Ising model on the trillium lattice, with J₁, J₃ and J₅

The infinite trillium lattice has sites (2,1,−1), (0,0,0), (−1,2,1), (1,−1,2), repeated with periods (4,0,0), (0,4,0) and (0,0,4), with metric R² = x² + y² + z². Each site has a spin σ = ±1, and H = Σ J σᵢσⱼ, counting each pair once, with couplings labelled by symmetry class.

class | R² | example | pairs per site
1 | 6 | (2,1,−1) to (0,0,0) | 3
3 | 16 | (0,0,0) to (4,0,0) | 3
5 | 30 | (0,0,0) to (−5,2,1) | 6

Bound the ground-state energy per site, E₀, for (J₁, J₃, J₅) = (1, −1, 1), (−3, 2, −1), (3, 2, 1), (4, −1, −1) and (−4, 2, 1).

With spatial averages C = ⟨σᵢσⱼ⟩, the energy per site is E = 3J₁C₁ + 3J₃C₃ + 6J₅C₅. An inequality that holds in every state of a small cluster can be averaged over all the cluster's symmetry images. That makes it a linear constraint on these moments in any configuration, periodic or not. Below, a, b, c, … are the values on a cluster's sites, in order, and brackets give the classes of their pairs. Each step adds a constraint that the last optimum violates, and minimizes E again. The steps were picked from a wider search, with the final certificate known.

For (1, −1, 1), E = 3C₁ − 3C₃ + 6C₅. Term by term, E ≥ −12 at the moments (C₁, C₃, C₅) = (−1, 1, −1).
On the equilateral triangle a (−2,1,−1), b (0,0,0), c (−1,2,1) [all pairs in class 1], ⟨(a+b+c)²⟩ = 3 + 6C₁ ≥ 1, as the sum is odd, so L₁ = 1 + 3C₁ ≥ 0. It was −2 at the last optimum; now linear programming gives E ≥ −10 at (−1/3, 1, −1).
On the triangle a (0,0,0), b (4,0,0), c (−1,−2,1) [ac in class 1; ab in 3; bc in 5], (b+c−a)² ≥ 1 gives L₂ = 1 − C₁ − C₃ + C₅ ≥ 0. It was −2/3; now E ≥ −8 at (−1/3, 1/3, −1).
On (2,5,−1), (0,0,0), (4,0,0) [bc in 3; ab, ac in 5], (a+b+c)² ≥ 1 gives L₃ = 1 + C₃ + 2C₅ ≥ 0. It was −2/3; now E ≥ −22/3 at (−1/3, 5/9, −7/9).
On a (0,0,4), b (−2,1,−1), c (−1,6,1), d (4,4,0), e (5,−1,2) [ab, bc, cd, de, ea in class 5], one of a ≠ b, b ≠ c, c ≠ d, d ≠ e, e ≠ a must fail. Their failure rates obey 5(1 + C₅)/2 ≥ 1, or L₄ = 3 + 5C₅ ≥ 0. It was −8/9; now E ≥ −34/5 at (−1/3, 11/15, −3/5).
The certificate is E + 34/5 = 2L₁ + 3L₂ + (3/5)L₄, in which no term is negative. From above, a search of periodic cells suggests σ = −1 only where z ≡ 0, 1, 3, 4, 7 mod 10 (20-site cell). Per cell 40 of 60, 8 of 60 and 96 of 120 pairs are antiparallel, which matches the optimum, so E₀ = −34/5.
Relative to the ordering energy (a uniformly random configuration’s energy minus this one’s), 34/5, the gap went 76%, 47%, 18%, 7.8%, 0, and dropping one constraint reopens it to 41% (L₁), 12% (L₂) or 7.8% (L₄). As C₃ = 11/15 − (1/3)L₁ − L₂ + (1/5)L₄, any configuration within ε of E₀ has 11/15 − (1/3)ε ≤ C₃ ≤ 11/15 + (1/3)ε.

For (−3, 2, −1), E = −9C₁ + 6C₃ − 6C₅. With L₁ to L₄, E ≥ −21 at (1, −1, 1).
On (2,1,−1), (0,0,0), (4,0,0) [ab, ac in 1; bc in 3], (b+c−a)² ≥ 1 gives L₅ = 1 − 2C₁ + C₃ ≥ 0. It was −2; now E ≥ −12 at (0, −1, 1).
On the sites of L₃, (b+c−a)² ≥ 1 gives L₆ = 1 + C₃ − 2C₅ ≥ 0. It was −2; now E ≥ −9 at (1, 1, 1).
The certificate is E + 9 = (9/2)L₅ + (3/2)L₆ + 3(1 − C₅). Take σ = +1 everywhere. Per cell 0 of 12, 0 of 12 and 0 of 24 pairs are antiparallel, which matches the optimum, so E₀ = −9.
Relative to the ordering energy, 9, the gap went 133%, 33%, 0, and dropping one constraint reopens it to 67% (L₅) or 33% (L₆). For general couplings the multipliers are −3J₁/2 on L₅, (3J₁ + 6J₃)/2 on L₆ and −3J₁ − 6J₃ − 6J₅ on (1 − C₅). Varying J₃ alone, the proof holds for 3/2 ≤ J₃ ≤ 5/2. Above 5/2 the structure is beaten by σ = −1 only where x + y − z ≡ 0, 2 mod 8 (8-site cell), with moments (0, −1, 0).

For (3, 2, 1), E = 9C₁ + 6C₃ + 6C₅. With L₁ to L₆, E ≥ −9 at (−1/3, −1, 0).
On the sites of L₅, (a+b+c)² ≥ 1 gives L₇ = 1 + 2C₁ + C₃ ≥ 0. It was −2/3; now E ≥ −7 at (−1/3, −1/3, −1/3).
On a (0,0,0), b (4,0,0), c (−1,−2,1), d (−1,2,1), e (2,1,3) [ac, ad in 1; ae, be, de in a further class 2, with R² = 14; ab, cd in 3; ce in a further class 4, with R² = 22; bc, bd in 5], ⟨(a+b+c+d−e)²⟩ = 5 + 4C₁ + 4C₃ + 4C₅ − 6C₂ − 2C₄ ≥ 1, so 2 + 2C₁ + 2C₃ + 2C₅ − 3C₂ − C₄ ≥ 0. On a (0,0,0), b (4,0,0), c (−1,−2,1), d (−1,2,1), e (1,−1,2), f (1,3,2) [ac, ad, ae, ce, df in 1; af, be, de in 2; ab, cd, ef in 3; bf in 4; bc, bd, cf in 5], ⟨(a+b+2c+d+e+f)²⟩ = 9 + 14C₁ + 8C₃ + 10C₅ + 6C₂ + 2C₄ ≥ 1, so 4 + 7C₁ + 4C₃ + 5C₅ + 3C₂ + C₄ ≥ 0. Adding these two cancels C₂ and C₄ and leaves L₈ = 6 + 9C₁ + 6C₃ + 7C₅ ≥ 0. It was −4/3; now E ≥ −6 at (0, −1, 0).
The certificate is E + 6 = (3/20)L₆ + (9/20)L₇ + (9/10)L₈. Take σ = −1 only where x + y − z ≡ 0, 2 mod 8 (8-site cell). Per cell 12 of 24, 24 of 24 and 24 of 48 pairs are antiparallel, which matches the optimum, so E₀ = −6.
Relative to the ordering energy, 6, the gap went 50%, 17%, 0, and dropping one constraint reopens it to 2.6% (L₇) or 17% (L₈). Dropping just L₆ costs nothing. The simpler choice of σ = −1 only where y ≡ 0 mod 2 (4-site cell) has moments (−1/3, 1, −1/3), so the certificate's nonzero terms are L₆ = 8/3, L₇ = 4/3 and L₈ = 20/3, and it lies (3/20)·(8/3) + (9/20)·(4/3) + (9/10)·(20/3) = 7 above the lower bound.

For (4, −1, −1), E = 12C₁ − 3C₃ − 6C₅. With L₁ to L₈, E ≥ −13 at (−1/3, 1, 1).
On the sites of L₂, (a−b+c)² ≥ 1 gives L₉ = 1 + C₁ − C₃ − C₅ ≥ 0. It was −4/3; now E ≥ −23/3 at (−1/3, 1/9, 5/9).
On a (0,0,0), b (4,0,0), c (−1,−2,1), d (−1,2,1), e (1,−1,2) [ac, ad, ae, ce in 1; be, de in 2; ab, cd in 3; bc, bd in 5], ⟨(a−b+c+d+e)²⟩ = 5 + 8C₁ − 4C₅ ≥ 1, so L₁₀ = 1 + 2C₁ − C₅ ≥ 0. It was −2/9; now E ≥ −7 at (−1/3, 1/3, 1/3).
On a (−2,1,−1), b (2,1,−1), c (2,5,−1), d (0,0,0), e (4,0,0), f (4,4,0), g (−1,2,1), k (3,2,1), l (−1,6,1), m (−2,1,3), o (0,0,4), p (3,2,5), add these lines, whose means follow the arrows:
  2(ag + bd + bk + dg + ek + fk + gm) + ad + be + cf + mo → 18C₁
  am + ef − (bc + do + gl + kp) − 4gk → −6C₃
  −(al + ao + bo + cd + ce + ep + fp + lm) − 2(ak + eg + fg + km) → −16C₅
  gp + kl − (bm + df) → 0, in a further class 6′, with R² = 32
Over 2¹² states the least sum is −12, so L₁₁ = 6 + 9C₁ − 3C₃ − 8C₅ ≥ 0. It was −2/3; now E ≥ −33/5 at (−1/3, 7/15, 1/5).
The certificate is E + 33/5 = (9/5)L₁ + (6/5)L₉ + (3/5)L₁₁. Take σ = +1 only where z ≡ 0, 2 mod 5 (20-site cell). Per cell 40 of 60, 16 of 60 and 48 of 120 pairs are antiparallel, which matches the optimum, so E₀ = −33/5.
Relative to the ordering energy, 33/5, the gap went 97%, 16%, 6.1%, 0, and dropping one constraint reopens it to 26% (L₁), 6.1% (L₉) or 6.1% (L₁₁). For general couplings the multipliers are (5J₁ − J₃ + 12J₅)/5 on L₁, (18J₅ − 24J₃)/5 on L₉ and (3J₃ − 6J₅)/5 on L₁₁. Varying J₃ alone, the proof holds for −2 ≤ J₃ ≤ −3/4. Below −2 the structure is beaten by σ = −1 only where y ≡ 0 mod 2 (4-site cell), with moments (−1/3, 1, −1/3).

For (−4, 2, 1), E = −12C₁ + 6C₃ + 6C₅. With L₁ to L₁₁, E ≥ −9 at (1/2, 0, −1/2).
On a cluster of 17 sites, optimized weights (not listed), checked on all 2¹⁷ states, give L₁₂ = 48 − 60C₁ + 17C₃ + 55C₅ ≥ 0. It was −19/2; now E ≥ −224/27 at (31/81, −19/81, −31/81).
The certificate is E + 224/27 = (26/27)L₃ + (34/9)L₅ + (2/27)L₁₂. Take σ = −1 only where y + z ≡ 0, 1, 7 mod 8 (8-site cell). Per cell 8 of 24, 16 of 24 and 32 of 48 pairs are antiparallel, and the moments are (1/3, −1/3, −1/3), so −224/27 ≤ E₀ ≤ −8. The gap, (2/27)·4 = 8/27, comes from L₁₂ = 4. The search did not close it.
Relative to the ordering energy, 8, the gap went 13%, 3.7%, and dropping one constraint widens it to 12% (L₃), 53% (L₅) or 13% (L₁₂). The simpler choice of σ = +1 everywhere has moments (1, 1, 1), so the certificate's nonzero terms are L₃ = 4 and L₁₂ = 60, and it lies (26/27)·4 + (2/27)·60 = 224/27 above the lower bound.

The searches whose results were kept took 3 s.